²⁶F in the d5/2–s1/2–d3/2 shell model with a Gaussian force, spin 6

²⁶F is modelled as one proton and nine neutrons outside an inert ¹⁶O core, in the finite basis of the orbits 0d5/2, 1s1/2 and 0d3/2 at ε = 0, 0.9 and 5.1 MeV. They interact only through the force v exp(−r₁₂²/(0.6 b)²), for oscillator orbitals of length b, with v = −60, −60, 12 and 12 MeV in triplet-even, singlet-even, triplet-odd and singlet-odd states. Bound E, the lowest of the 19 levels with spin I = 6.

Bounds are rounded outwards (lower ones down, upper ones up). Gaps come from the printed numbers, and each set of other percentages is rounded to sum to 100%, counting any unlisted rest.

Diagonal elements of the interaction V, in MeV:
d5/2–d5/2, J = 0…5: −1.99, −1.05, −0.47, −0.71, −0.23, −1.36
d5/2–s1/2, J = 2, 3: −0.43, −1.19 (T = 0) and −0.68, 0.09 (T = 1)
d5/2–d3/2, J = 1…4: −2.49, −1.13, −0.60, −1.36 (T = 0) and 0.15, −0.18, 0.06, −1.08 (T = 1)
s1/2–s1/2, J = 0, 1: −1.68, −1.68
s1/2–d3/2, J = 1, 2: −1.19, −0.68 (T = 0) and 0.09, −0.43 (T = 1)
d3/2–d3/2, J = 0…3: −1.27, −0.85, −0.27, −1.13
Between J = 0 pairs in d5/2, s1/2, d3/2, V ≈ [−1.99, −0.66, −1.75; −0.66, −1.68, −0.54; −1.75, −0.54, −1.27].

Average over all determinants of protons (d5/2)¹, neutrons (d5/2)⁶ (s1/2)² (d3/2)¹. Pair counts times means of the unrounded V, isospin 0 then 1, are 3.5·(−1.1006) + 17.5·(−0.4263) for d5/2–d5/2, 1·(−0.8729) + 13·(−0.2342) for d5/2–s1/2, 0.5·(−1.2328) + 6.5·(−0.4065) for d5/2–d3/2, 1·(−1.6831) for s1/2–s1/2 and 2·(−0.2342) for s1/2–d3/2. With Σε = 6.9, this centroid, taken without regard to spin, is −13.74.

H is the sum over 45 pairs of V + (ε₁ + ε₂)/9, whose lowest eigenvalues, with their (J, T), are at least −3.417 (0, 1), −3.378 (1, 0), −1.788 (3, 0) and −1.608 (2, 1). So E ≥ 45·(−3.417) ≥ −153.77. By Yang's bound one pair state holds at most 10·16/(2·24) = 10/3 pairs, so filling the multiplets gives E ≥ 10·(−3.417) + 10·(−3.378) + (70/3)·(−1.788) + (5/3)·(−1.608) ≥ −112.35.

Minimizing ⟨H⟩ over two-body density matrices that obey necessary conditions gives a lower bound. Coupled to good angular momentum, the matrix has 63 entries, with ⟨I²⟩ = 42 (which fixes the spin only on average) and ⟨T²⟩ ≥ 20. D, Q and G require ⟨O†O⟩ ≥ 0 for O = aa, a†a† and a†a, and T1 and T2 require ⟨O†O + OO†⟩ ≥ 0 for a†a†a† and a†a†a, in blocks labelled by the rank and isospin of O. Where a row's optimum clearly violates a block not yet imposed, one is named. The last row gives up isospin averaging, to fix exactly Z = 1 valence proton.
conditions | blocks, largest size | E ≥ | gap | violated eigenvalue | time
D | 10, 5 | −95.09 | 2261% | G(1, 0): −5.8 | 20 ms
DQ | 20, 5 | −94.45 | 2244% | G(1, 0): −4.0 | 40 ms
DG | 22, 8 | −20.69 | 287% | Q(3, 0): −0.11 | 60 ms
DQG | 32, 8 | −19.06 | 244% | T2(1/2, 1/2): −0.18 | 70 ms
+T1 | 45, 22 | −15.87 | 159% | T2(1/2, 1/2): −0.10 | 0.1 s
+T2 | 60, 66 | −14.43 | 121% | – | 0.7 s
+sharp Z | 64, 130 | −11.42 | 41% | – | 24 s
From above, diagonalization (27 states, 10 ms) gives −9.86. So −11.42 ≤ E ≤ −9.86 MeV, with the lower bound from the +sharp Z row, whose own certificate isn't printed. Gaps to that upper bound are shares of 3.77 MeV, the depth of V's lowest eigenvalue.

In the trial state, the DQG certificate's squares make up its gap of 9.20 MeV (D 43%, G 38%, Q 19%). Of its 12 G blocks, these matter most. Listed, from unrounded values, are the lowest eigenvalue at the DQ optimum, the MeV lost if the block is dropped, its squares' value in the trial state, and the main transitions in its leading square.
block | eigenvalue | loss | value | transitions
(1, 0) | −4.00 | 15 | 0.84 | 54% d3/2→d5/2, 13% d5/2→d5/2, 12% s1/2→s1/2
(3, 0) | −1.97 | 6.8 | 1.47 | 75% d3/2→d5/2, 14% d3/2→d3/2
(2, 0) | −2.06 | 3.6 | 1.17 | 42% d3/2→s1/2, 25% s1/2→d5/2, 11% d3/2→d5/2

The orbits' occupations (uncertified), and the number of pairs in the fullest J = 0 isotriplet:
optimum | d5/2 | s1/2 | d3/2 | pairs
DQ | 5.19 | 2.00 | 2.81 | 22.41
DQG | 6.10 | 2.04 | 1.86 | 1.19
+T1 | 6.25 | 1.78 | 1.97 | 1.55
+T2 | 6.39 | 2.00 | 1.61 | 1.16
diagonalization | 5.98 | 1.99 | 2.03 | 0.99

The lowest level of each of these spins, with the same H, has these two lower bounds and upper bound:
I | DQG | +T2, proton number fixed exactly | E ≤
0 | −21.79 | −14.36 | −10.62
1 | −21.67 | −15.10 | −14.79
2 | −21.41 | −15.21 | −14.39
3 | −21.03 | −15.07 | −13.93
4 | −20.51 | −14.69 | −14.56
5 | −19.85 | −13.25 | −10.52
6 | −19.06 | −11.42 | −9.86
These figures can't order I = 2 or 3 against I = 1. Above the I = 1 level, I = 4 lies at 0.10 to 0.54, I = 0 lies at 0.43 to 4.48 and I = 5 lies at 1.54 to 4.58 MeV, and I = 6 lies above it too.